Exactly solvable pieces for the spin-3/2 Heisenberg model on the pendant-spin martini lattice, J = (1, 1, 1, 1)

Spins 3/2 sit on the infinite martini lattice with one extra site hanging from every site. Its 2D cell has eight sites (A1 to A3, B, C1 to C3, D), and B(0,−1) is B shifted by (0,−1) cells. Each cell's ten bonds form four symmetry classes:
class 1, J₁ = 1: A1–A2, A1–A3, A2–A3 (making triangles)
class 2, J₂ = 1: A1–B(0,−1), A2–B(−1,0), A3–B (making three-arm stars)
class 3, J₃ = 1: A1–C1, A2–C2, A3–C3 (to the pendant sites, making dimers)
class 4, J₄ = 1: B–D (to the pendant sites, making dimers)
H = Σ J Sᵢ·Sⱼ counts each bond once, with ħ = 1. Bound the ground-state energy per site, e.

Decimal bounds are rounded outwards (lower ones down, upper ones up). Gaps and percentages come from the printed numbers.

Let cₖ be the mean of ⟨S·S⟩ over class k. The classes have 3/8, 3/8, 3/8 and 1/8 bonds per site, so e = (3/8)c₁ + (3/8)c₂ + (3/8)c₃ + (1/8)c₄. An operator inequality on a small piece, averaged over its symmetry copies, constrains c₁, c₂, c₃ and c₄ in any state. Minimizing e under such constraints gives a lower bound. A piece's sites are numbered as listed, and a sum of spins shares its letter with its quantum number.

Single bonds allow −15/4 ≤ c₁, c₂, c₃, c₄ ≤ 9/4, so e ≥ −75/16, with the optimum c = (−15/4, −15/4, −15/4, −15/4).

Stars.
(a) On the two-arm star {A1, C1, B(0,−1)}, K = S₂+S₃ and T = S₁+K give S₁·K = (1/2)T(T+1) − (1/2)K(K+1) − 15/8, with minimum −6 at (K, T) = (3, 3/2) (next −9/2 at (2, 1/2), then −7/2 at (3, 5/2)). Its bonds 1–3 (class 2) and 1–2 (class 3) give c₂ + c₃ ≥ −6, which the last optimum's −15/2 violates.
(b) The two-arm star {B, A3, D} has the levels of (a). Its bonds 1–2 (class 2) and 1–3 (class 4) give c₂ + c₄ ≥ −6, which the last optimum's −15/2 violates.
(c) On the three-arm star {A1, A2, A3, C1}, K = S₂+S₃+S₄ and T = S₁+K give S₁·K = (1/2)T(T+1) − (1/2)K(K+1) − 15/8, with minimum −33/4 at (K, T) = (9/2, 3) (next −27/4 at (7/2, 2), then −21/4 at (5/2, 1)). Its bonds 1–2, 1–3 (class 1) and 1–4 (class 3) give 2c₁ + c₃ ≥ −33/4, which the last optimum's −45/4 violates.
(d) The three-arm star {A1, A2, C1, B(0,−1)} has the levels of (c). Its bonds 1–2 (class 1), 1–4 (class 2) and 1–3 (class 3) give c₁ + c₂ + c₃ ≥ −33/4, which the last optimum's −45/4 violates.
By (a), (b), (c) and (d), e = (1/8)(c₂ + c₃) + (1/8)(c₂ + c₄) + (1/8)(2c₁ + c₃) + (1/8)(c₁ + c₂ + c₃) ≥ −3/4 − 3/4 − 33/32 − 33/32 = −57/16, now at c = (−9/4, −9/4, −15/4, −15/4).

Simplices.
(e) On the triangle {A1, A2, A3}, T = S₁+S₂+S₃ gives S₁·S₂ + S₁·S₃ + S₂·S₃ = (1/2)T(T+1) − 45/8, with minimum −21/4 at T = 1/2 (next −15/4 at 3/2, then −5/4 at 5/2). Its three bonds of class 1 give 3c₁ ≥ −21/4, which the last optimum's −27/4 violates.
By c₃ ≥ −15/4, (a), (b) and (e), e = (1/8)c₃ + (1/4)(c₂ + c₃) + (1/8)(c₂ + c₄) + (1/8)(3c₁) ≥ −15/32 − 3/2 − 3/4 − 21/32 = −27/8, now at c = (−7/4, −9/4, −15/4, −15/4).

Pieces with weighted inner bonds.
(f) On the tailed triangle {A1, C1, A2, A3}, K = S₃+S₄, L = S₂+K and T = S₁+L give 4S₁·L + 3S₃·S₄ = 2T(T+1) − 2L(L+1) + (3/2)K(K+1) − 75/4, with minimum −117/4 at (K, L, T) = (1, 5/2, 1) and (2, 7/2, 2) (next −105/4 at (0, 3/2, 0) and (3, 9/2, 3)). Its bonds 1–3, 1–4, 3–4 (class 1) and 1–2 (class 3), counted with their weights, give 11c₁ + 4c₃ ≥ −117/4, which the last optimum's −137/4 violates.
The new optimum also rests on a piece of an earlier kind.
(g) The three-arm star {B, A3, D, A1(0,1)} has the levels of (c). Its bonds 1–2, 1–4 (class 2) and 1–3 (class 4) give 2c₂ + c₄ ≥ −33/4, which the last optimum's −33/4 just meets.
By (a), (b), (g) and (f), e = (21/88)(c₂ + c₃) + (5/44)(c₂ + c₄) + (1/88)(2c₂ + c₄) + (3/88)(11c₁ + 4c₃) ≥ −63/44 − 15/22 − 3/32 − 351/352 = −141/44, now at c = (−57/44, −9/4, −15/4, −15/4).

Trial states give upper bounds.
Point the spins in a plane, with A1 at 0°, A2 at 120°, A3 at 240°, B at 60°, C1 at 180°, C2 at 300°, C3 at 60°, D at 240°, and turn them by 120° and 240° per cell along the two axes. Then c₁ = (9/4)cos 120°, c₂ = (9/4)cos 180°, c₃ = (9/4)cos 180° and c₄ = (9/4)cos 180°, so e ≤ −153/64 < −2.3906.
Put A2, B, C1 and C3 down and A1, A3, C2 and D up, reversing with each step along the first axis. Then 2 of 3, 3 of 3, 3 of 3 and 1 of 1 bonds are antiparallel, so c = (−3/4, −9/4, −9/4, −9/4) and e ≤ −9/4 = −2.25.
On each antiparallel bond, with i up and j down, now apply exp(−2iθ SˣᵢSʸⱼ), and write s = sin θ, u = cos θ. These gates commute, and a partner of spin S shortens a site's mean spin by u^(2S). Summing 2S over a site's partners gives m = 9 (A1, A3), 12 (A2, B) and 3 (C1, C2, C3, D). With g = uᵐ⁻¹, a gated bond's ⟨S·S⟩ is multiplied by gᵢgⱼ + s(gᵢ + gⱼ), and any other's by u^(2S) for each partner that its ends don't share:
  c₁ = (3/4)u¹² − (3/2)u¹⁹ − (3/2)su⁸ − (3/2)su¹¹
  c₂ = −(3/2)u¹⁹ − (3/4)u²² − (3/2)su⁸ − 3su¹¹
  c₃ = −(3/2)u¹⁰ − (3/4)u¹³ − (9/4)su² − (3/2)su⁸ − (3/4)su¹¹
  c₄ = −(9/4)u¹³ − (9/4)su² − (9/4)su¹¹
At s = 0.13, c ≈ (−0.9584, −2.4348, −2.6073, −2.5679) and e ≤ −2.5711.
Or isolate the bonds {A1, C1}, {A2, C2}, {A3, C3} and {B, D}, repeated in every cell. Rotation-averaged ground states make all other bonds vanish. So e ≤ (−4 × 15/4)/8 = −15/8 = −1.875.

Each row keeps the pieces above it, except in the last column. Gaps run from the exact fractions above to the −2.5711 of the gated state, relative to its magnitude.
pieces added | inequalities kept for these pieces (the strongest for each left side) | e ≥ | gap | e ≥ from these and single bonds
single bonds | 8 | −4.6875 | 82% | −4.6875
stars | 12 | −3.5625 | 39% | −3.5625
simplices | 1 | −3.3750 | 31% | −3.9375
pieces with weighted inner bonds | 20 | −3.2046 | 25% | −3.5625
The last column also rests on:
  5c₁ + 2c₂ + 2c₃ ≥ −75/4, from weights 2 (1–2, 1–3, 1–4, 1–5) and 1 (4–5) on the 5-site piece {A1, C1, B(0,−1), A2, A3}
  for simplices, e = (3/8)c₂ + (3/8)c₃ + (1/8)c₄ + (1/8)(3c₁) ≥ −45/32 − 45/32 − 15/32 − 21/32 = −63/16
  for pieces with weighted inner bonds, e = (9/40)c₂ + (9/40)c₃ + (1/8)c₄ + (3/40)(5c₁ + 2c₂ + 2c₃) ≥ −27/32 − 27/32 − 15/32 − 45/32 = −57/16
Of the inequalities kept in all rows together, 25 aren't printed above, as no bound in the table needs them.

So −3.2046 ≤ e ≤ −2.5711. The gated state leaves slack 0.9579 in (a), 0.9973 in (b), 0.8125 in (g) and 8.2784 in (f). Multiplied by 21/88, 5/44, 1/88 and 3/88, that is 36%, 18%, 1% and 45% of the gap of 0.6335. With e ≤ −2.5711, single bonds and the lettered inequalities force −1.750 ≤ c₁ ≤ 0.394; c₂ ≤ −0.560; c₃ ≤ −1.106.

Varying J₃ alone also uses:
  3c₂ + c₄ ≥ −21/2, from equal weights on the four-arm star {B, A3, D, A1(0,1), A2(1,0)}
The bound is then a broken line:
J₃ | optimal c | e ≥
0 to 4/11 | (−7/4, −9/4, −5/2, −15/4) | −63/32 − (15/16)J₃
4/11 to 2 | (−57/44, −9/4, −15/4, −15/4) | −633/352 − (45/32)J₃